The best order of 7 unequal ions on a ring

7 classical particles move on a circle of radius 1: 2 of kind A (charge q = 1), 1 of kind B (charge q = 2), 2 of kind C (charge q = 3), 1 of kind D (charge q = 6) and 1 of kind E (charge q = 9). A pair at chord distance r adds qq′/r. Find the order in the ground state, and enclose its energy E₀.

Bounds, including the cost of other orders, are rounded outwards (lower ones down, upper ones up), and the closest rival's energy down and its slack up. Percentages come from the printed bounds.

Clusters first. Each pair is best off diametrically opposite, which gives AA 1 × 0.5, AB 2 × 1, AC 4 × 1.5, AD 2 × 3, AE 2 × 4.5, BC 2 × 3, BD 1 × 6, BE 1 × 9, CC 1 × 4.5, CD 2 × 9, CE 2 × 13.5, DE 1 × 27. So E₀ ≥ 121. The sum of a triple's three such pair energies has the minimum (certified as below) AAB 2.859 (×1), AAC 3.954 (×2), AAD 7.158 (×1), AAE 10.305 (×1), ABC 6.228 (×4), ABD 11.073 (×2), ABE 15.824 (×2), ACC 8.437 (×2), ACD 14.895 (×4), ACE 21.231 (×4), ADE 37.140 (×2), BCC 12.079 (×1), BCD 20.409 (×2), BCE 28.524 (×2), BDE 46.755 (×1), CCD 25.733 (×1), CCE 35.587 (×1), CDE 56.052 (×2). Each pair lies in 5 triples, and dividing the total by 5 gives E₀ ≥ 134.54. The 35 clusters of 4, divided by 10, give 145.44. The 21 clusters of 5, divided by 10, give 154.91.

In a fixed cyclic order a pair's angle θ stays between 0 and 2π, and with r = 2 sin(θ/2) its energy has a second derivative of at least (1/8)qq′. Under shifts δ with Σqδ = 0, the pairs' Taylor terms ½ × (1/8)qq′(δ − δ′)² add up to (25/16)Σqδ², as Σq = 25. So trial angles with net torques G (per radian) bound their whole order by E ≥ E_trial − Σ (4/25)G²/q. Take ACBDCAE at 0, 37.5, 81.4, 138.4, 203, 241.3, 300.9 degrees. For each later particle, a row gives the distance, the pair energy and the torque on that particle, each calculated from the angles.
A₁ | 0.643, 4.666509, 6.8735 | 1.304, 1.533511, 0.8914 | 1.87, 3.209154, 0.6095 | 1.96, 1.53073, −0.1557 | 1.721, 0.581194, −0.1722 | 0.986, 9.124404, −8.0473
C₂ | 0.748, 8.02574, 9.9572 | 1.542, 11.672104, 4.8194 | 1.984, 4.536268, 0.2885 | 1.957, 1.532945, −0.1615 | 1.493, 18.081047, −8.0548
B₃ | 0.954, 12.574431, 11.5796 | 1.746, 3.436733, 0.9604 | 1.969, 1.015583, 0.09 | 1.882, 9.562505, −1.7166
D₄ | 1.069, 16.842819, 13.3214 | 1.564, 3.836, 1.5284 | 1.977, 27.31794, 2.1023
C₅ | 0.656, 4.57258, 6.5838 | 1.508, 17.901262, 7.7944
A₆ | 0.994, 9.0548, 7.9053
particle | G | slack
A₁ | 0.0008 | 1.02×10⁻⁷
C₂ | 0.0247 | 3.25×10⁻⁵
B₃ | −0.0648 | 0.000336
D₄ | 0.0564 | 8.48×10⁻⁵
C₅ | 0.0364 | 7.07×10⁻⁵
A₆ | −0.0368 | 0.000217
E₇ | −0.0167 | 4.96×10⁻⁶
The rows' pair energies sum to 20.645502 + 43.848104 + 26.589252 + 47.996759 + 22.473842 + 9.0548. The minimum for ACBDCAE is therefore in [170.60751, 170.60826].

trial for ACBDCAE | lower | upper | gap/E₀
equal spacing | 145 | 174 | 17%
equilibrium rounded to 5° | 168.3 | 170.9 | 1.5%
equilibrium rounded to 1° | 170.547 | 170.616 | 0.040%
equilibrium rounded to 0.1° | 170.60751 | 170.60826 | 0.00044%
Measured from the final upper bound, the cluster bounds leave 29%, 21%, 15% and 9.2%.

The closest rival, ABDCCAE, taken at 0, 32.5, 90, 154.2, 204.2, 241.9, 301.1, has the torques 0.017, −0.034, 0.036, −0.003, 0.036, −0.016, −0.035, so it can't go below its energy less its slack, 170.61365 − 0.00031 = 170.61334. Certifying all 90 orders (up to rotation and reflection) at their equilibria, in interval arithmetic, took 0.2 s. The table has the lowest 14 and the highest two.
rank | order | spacings, each to the nearest degree | E, at least
1 | ACBDCAE | 38, 44, 57, 65, 38, 60, 59 | 170.608183
2 | ABDCCAE | 32, 58, 64, 50, 38, 59, 59 | 170.61362
3 | ACADCBE | 38, 37, 48, 64, 45, 69, 59 | 170.6374
4 | ACBEACD | 36, 44, 68, 60, 38, 65, 48 | 170.6553
5 | ABEACCD | 32, 68, 59, 38, 50, 64, 49 | 170.6646
6 | ABCDCAE | 32, 44, 64, 65, 38, 60, 58 | 170.6889
7 | ACADBCE | 38, 37, 48, 57, 45, 76, 59 | 170.7016
8 | ACCADBE | 38, 49, 36, 48, 59, 70, 59 | 170.7061
9 | ACBDACE | 38, 44, 57, 49, 37, 76, 59 | 170.709
10 | AADCCBE | 26, 49, 64, 50, 44, 68, 59 | 170.711
11 | ACCBDAE | 37, 49, 44, 57, 52, 62, 59 | 170.718
12 | ABDACCE | 32, 57, 48, 37, 50, 76, 59 | 170.736
13 | ACBECAD | 36, 44, 68, 76, 37, 49, 48 | 170.758
14 | ACCBEAD | 36, 49, 44, 68, 62, 52, 48 | 170.763
89 | AABCDEC | 22, 28, 42, 64, 94, 75, 34 | 172.05
90 | AABCEDC | 22, 28, 42, 75, 94, 63, 34 | 172.07
The first equilibrium's energy is at most 170.608184. So 170.608183 ≤ E₀ ≤ 170.608184, and the ground state is ACBDCAE. Any inequivalent order costs at least 0.0054 more, about 0.0032% of E₀.